Stretching zero-point energy of chlorotrifluoromethane

Consider the 4 bonds of chlorotrifluoromethane (SMILES FC(F)(F)Cl), leaving out all other motion: 1 is C–Cl (1.774 Å, a = 1.69 Å⁻¹); 2, 3 and 4 are C–F (1.326 Å, a = 2.14 Å⁻¹). With Δrᵢ a bond's extension and aᵢ its Morse parameter, let xᵢ = aᵢΔrᵢ ∈ ℝ, pᵢ = −i∂/∂xᵢ and yᵢ = 1 − exp(−xᵢ). Wilson's kinetic matrix and B3LYP/def2-SVP force constants, rounded and without couplings under 0.4%, give symmetric matrices g and f. In cm⁻¹, H = p·gp + y·fy, with

p·gp = 5.39p₁² + 10.5(p₂² + p₃² + p₄²) − 3.5(p₁p₂ + p₁p₃ + p₁p₄) − 4.1(p₂p₃ + p₂p₄ + p₃p₄),
y·fy = 30600y₁² + 36600(y₂² + y₃² + y₄²) + 8100(y₁y₂ + y₁y₃ + y₁y₄) + 9300(y₂y₃ + y₂y₄ + y₃y₄).

Bound its lowest eigenvalue E. All claims are about this model, not about experiment.

Bounds, including any figure marked "at least", are rounded outwards (lower ones down, upper ones up); within lower bounds, ε and d·η/2 are rounded up, and the bonds' energies down, while the full N is shrunk slightly. The percentages below come from the printed numbers.

Uncoupled, each bond would be a Morse oscillator with energy √(gᵢᵢfᵢᵢ) − gᵢᵢ/4, in all 404.773 + 3·617.294 = 2256.655. Since |2gᵢⱼpᵢpⱼ| ≤ ε(gᵢᵢpᵢ² + gⱼⱼpⱼ²) for ε = |gᵢⱼ|/√(gᵢᵢgⱼⱼ), and likewise for f, paying for the cross terms leaves the shares (0.301, 0.375, 0.375, 0.375) of the gᵢᵢ and (0.634, 0.622, 0.622, 0.622) of the fᵢᵢ. So E ≥ 177 + 3·298.41 = 1072.23, and with one quantum in bond 1 the next level is at least 1423.81.

Completing a square with any vector field F(x) gives p·gp ≥ div F − F·g⁻¹F. Take F = N(y − η) for a matrix N with diagonal d, so that div F = Σdᵢ(1 − yᵢ), and put η = f⁻¹d/2. What remains is a quadratic form, and

E ≥ tr N − d·η/2 whenever f − Nᵀg⁻¹N ⪰ 0.

For N = diag(251.1, 449.4, 449.4, 449.4) that matrix has the pivots 14700, 10600, 7930, 15.6, and E ≥ 1599.3 − 3.45. The choice N = √(gf) makes the matrix vanish. Its trace is half the sum of the harmonic frequencies 673.0, 1100.8, 1266.4, 1266.4, which before their rounding is at least 2153.34. It has d = (370.82, 594.17, 594.17, 594.17) and η = (0.00362, 0.00615, 0.00615, 0.00615), whose unrounded values give d·η/2 ≤ 6.16. A rounded version that passes the test exactly is N = [370.81, −65.95, −65.95, −65.95; −31.15, 594.16, −39.05, −39.05; −31.15, −39.05, 594.16, −39.05; −31.15, −39.05, −39.05, 594.16], which gives 2147.13.

From above, take the product of exp(−bᵢ(1 − mᵢ)xᵢ + bᵢyᵢ), with b = (75.35, 59.04, 59.04, 59.04) and means ⟨y⟩ = m = (0.0041, 0.00639, 0.00639, 0.00639). Its energy is 1126.17 (kinetic) + 1126.16 (variances) + 6.77 (m·fm). Ritz's method multiplies it by polynomials in y. Each distance below is to the best opposite bound, 2147.18 or 2147.55, relative to the anharmonic correction 6.16.

method | bound | distance | time
N diagonal | ≥ 1595.85 | 8960% | 20 ms
N full (16 entries) | ≥ 2147.18 | 6.0% | 4 ms
degree 0 (1 function) | ≤ 2259.2 | 1820% | 30 ms
degree 2 (15 functions) | ≤ 2161.4 | 231% | 30 ms
degree 4 (70 functions) | ≤ 2149.5 | 38% | 30 ms
degree 6 (210 functions) | ≤ 2147.85 | 11% | 50 ms
degree 8 (495 functions) | ≤ 2147.60 | 6.8% | 40 ms
degree 12 (1820 functions) | ≤ 2147.55 | 6.0% | 70 ms

Temple's inequality cannot start, since 1423.81 is 724 below the trial energy. So 2147.18 ≤ E ≤ 2147.55 for chlorotrifluoromethane, and the uncoupled value is too high by at least 100.

Forcing some entries of N to zero, and maximizing its trace again, shows what the 2 kinds of pair with the largest |NᵢⱼNⱼᵢ| are worth; the loss is the fall in the lower bound. Couplings are relative to the geometric mean of the diagonal, and the correlation of the y's is the Ritz state's.

pairs | bonds | in g | in f | correlation | loss
(1,2) (1,3) (1,4) | C–Cl, C–F | −0.233 | 0.121 | −0.172 | 170
(2,3) (2,4) (3,4) | C–F, C–F | −0.195 | 0.127 | −0.152 | 200

Gaps and ratios use the printed bounds unless stated. Intermediate decimals and uncertified values are each rounded from full precision. The final lower bound is that of the full N, kept to eight decimals. The rounded N that is printed proves less.